A donor with 53 nuclei, in a field

An electron spin 1/2 has H = 1000 Sᶻ + Σ A S·I (model values, MHz) with 1 × ⁷⁵As (I = 3/2, A = 60), 4 × ²⁹Si (I = 1/2, A = 15), 24 × ²⁹Si (I = 1/2, A = 12) and 24 × ²⁹Si (I = 1/2, A = 8). Bound the lowest energy E at M = Sᶻ + Σ Iᶻ = −11, 0 and 20.

Bounds are rounded outwards (lower ones down, upper ones up), and the pieces' minima and the coefficients in Hψ/ψ are rounded down. Gains and percentages come from the printed bounds.

A star of bonds has no sign problem, so by Perron–Frobenius each group's total spin K is maximal in the lowest state, K = (3/2, 2, 12, 12). Give each a piece A S·K + βSᶻ − μm, with m = Sᶻ + Kᶻ. These sum to H − μM if Σβ = 1000 + 3μ, and then E ≥ μM + the sum of their minima. Their lower Breit–Rabi levels are −A/4 − μm − ½√(A²(K+½)² + 2Aβm + β²), or AK/2 ± β/2 − μm in the stretched states m = ±(K+½). With μ = 0, β = (529, 146, 195, 130) gives E ≥ −314.049 − 89.325 − 172.075 − 114.717 = −690.166 at every M.

Barta's bound is E ≥ min Hψ/ψ for any ψ > 0, with the off-diagonal elements made negative. View a group as 2K qubits with n up, and take ψ = Π zⁿ. To the diagonal energy, flip-flops add −Σ|A|z(2K − n)/2 with the electron up, and −Σ|A|n/(2z) with it down.

M = −11. The basis state Sᶻ = −1/2, Kᶻ = (3/2, 2, −2, −12) gives E ≤ −(1000 + 60×3/2 + 15×2 − 12×2 − 8×12)/2 = −500. With μ = −6.1 the minima are:
  A = 60, β = 226, at m = 1: −15 + 6.1 − ½√(120² + 27120 + 226²) ≥ −161.048
  A = 15, β = 88.7, at m = 1/2: −3.75 + 3.05 − ½√(37.5² + 1330.5 + 88.7²) ≥ −52.189
  A = 12, β = 435, at m = −5/2: −3 − 15.25 − ½√(150² − 26100 + 435²) ≥ −233.672
  A = 8, β = 232, at m = −21/2: −2 − 64.05 − ½√(100² − 38976 + 232²) ≥ −144.867
So E ≥ −161.048 − 52.189 − 233.672 − 144.867 + 67.1 = −524.676. With z = (4.3, 4.3, 2.7, 0.95), Hψ/ψ is at least:
  electron up, Σn = 16: −676 + 159n₁ + 39.75n₂ + 22.2n₃ + 7.8n₄, least at (0, 0, 0, 16): −551.2
  electron down, Σn = 17: −320 − 36.977n₁ − 9.245n₂ − 8.223n₃ − 8.211n₄, least at (3, 4, 10, 0): −550.141
So E ≥ −551.2 by Barta. Diagonalizing 560 states certifies [−511.961, −511.960], with ⟨Kᶻ⟩ ≈ (1.44, 1.21, −2.05, −11.11).

M = 0. The basis state Sᶻ = −1/2, Kᶻ = (3/2, 2, 9, −12) gives E ≤ −(1000 + 60×3/2 + 15×2 + 12×9 − 8×12)/2 = −566. With μ = −5 the minima are:
  A = 60, β = 255, at m = 1: −15 + 5 − ½√(120² + 30600 + 255²) ≥ −175.851
  A = 15, β = 68, at m = 3/2: −3.75 + 7.5 − ½√(37.5² + 3060 + 68²) ≥ −43.922
  A = 12, β = 371, at m = 9/2: −3 + 22.5 − ½√(150² + 40068 + 371²) ≥ −204.224
  A = 8, β = 291, at m = −17/2: −2 − 42.5 − ½√(100² − 39576 + 291²) ≥ −161.873
So E ≥ −175.851 − 43.922 − 204.224 − 161.873 = −585.87. With z = (4.3, 4.3, 4.3, 1.2), Hψ/ψ is at least:
  electron up, Σn = 27: −930.4 + 159n₁ + 39.75n₂ + 31.8n₃ + 8.8n₄, least at (0, 0, 3, 24): −623.8
  electron down, Σn = 28: −320 − 36.977n₁ − 9.245n₂ − 7.396n₃ − 7.334n₄, least at (3, 4, 21, 0): −623.227
So E ≥ −623.8 by Barta. Diagonalizing 940 states certifies [−573.285, −573.284], with ⟨Kᶻ⟩ ≈ (1.47, 1.76, 7.67, −10.40).

M = 20. The basis state Sᶻ = −1/2, Kᶻ = (3/2, 2, 12, 5) gives E ≤ −(1000 + 60×3/2 + 15×2 + 12×12 + 8×5)/2 = −652. With μ = −3.5 the minima are:
  A = 60, β = 357, at m = 1: −15 + 3.5 − ½√(120² + 42840 + 357²) ≥ −226.378
  A = 15, β = 99, at m = 3/2: −3.75 + 5.25 − ½√(37.5² + 4455 + 99²) ≥ −61.075
  A = 12, β = 195, at m = 21/2: −3 + 36.75 − ½√(150² + 49140 + 195²) ≥ −131.829
  A = 8, β = 338.5, at m = 9/2: −2 + 15.75 − ½√(100² + 24372 + 338.5²) ≥ −179.223
So E ≥ −226.378 − 61.075 − 131.829 − 179.223 − 70 = −668.505. With z = (7.17, 15.55, 19.69, 30.04), Hψ/ψ is at least:
  electron up, Σn = 47: −6511 + 245.1n₁ + 124.125n₂ + 124.14n₃ + 124.16n₄, least at (0, 4, 24, 19): −676.1
  electron down, Σn = 48: −320 − 34.185n₁ − 7.983n₂ − 6.305n₃ − 4.134n₄, least at (3, 4, 24, 17): −676.085
So E ≥ −676.1 by Barta. Diagonalizing 200 states certifies [−657.680, −657.679], with ⟨Kᶻ⟩ ≈ (1.49, 1.95, 11.51, 5.55).

Each bound's distance from the upper end of E's enclosure, relative to that end's gain below the basis state. The last two bounds optimize a log ψ that is quadratic in the n's:
M | gain | pieces | Barta | quadratic, lower | quadratic, upper
−11 | 11.96 | 106% | 328% | −514.66 (23%) | −511.924 (0.30%)
0 | 7.284 | 173% | 694% | −576.05 (38%) | −573.232 (0.71%)
20 | 5.679 | 191% | 324% | −659.80 (37%) | −657.655 (0.42%)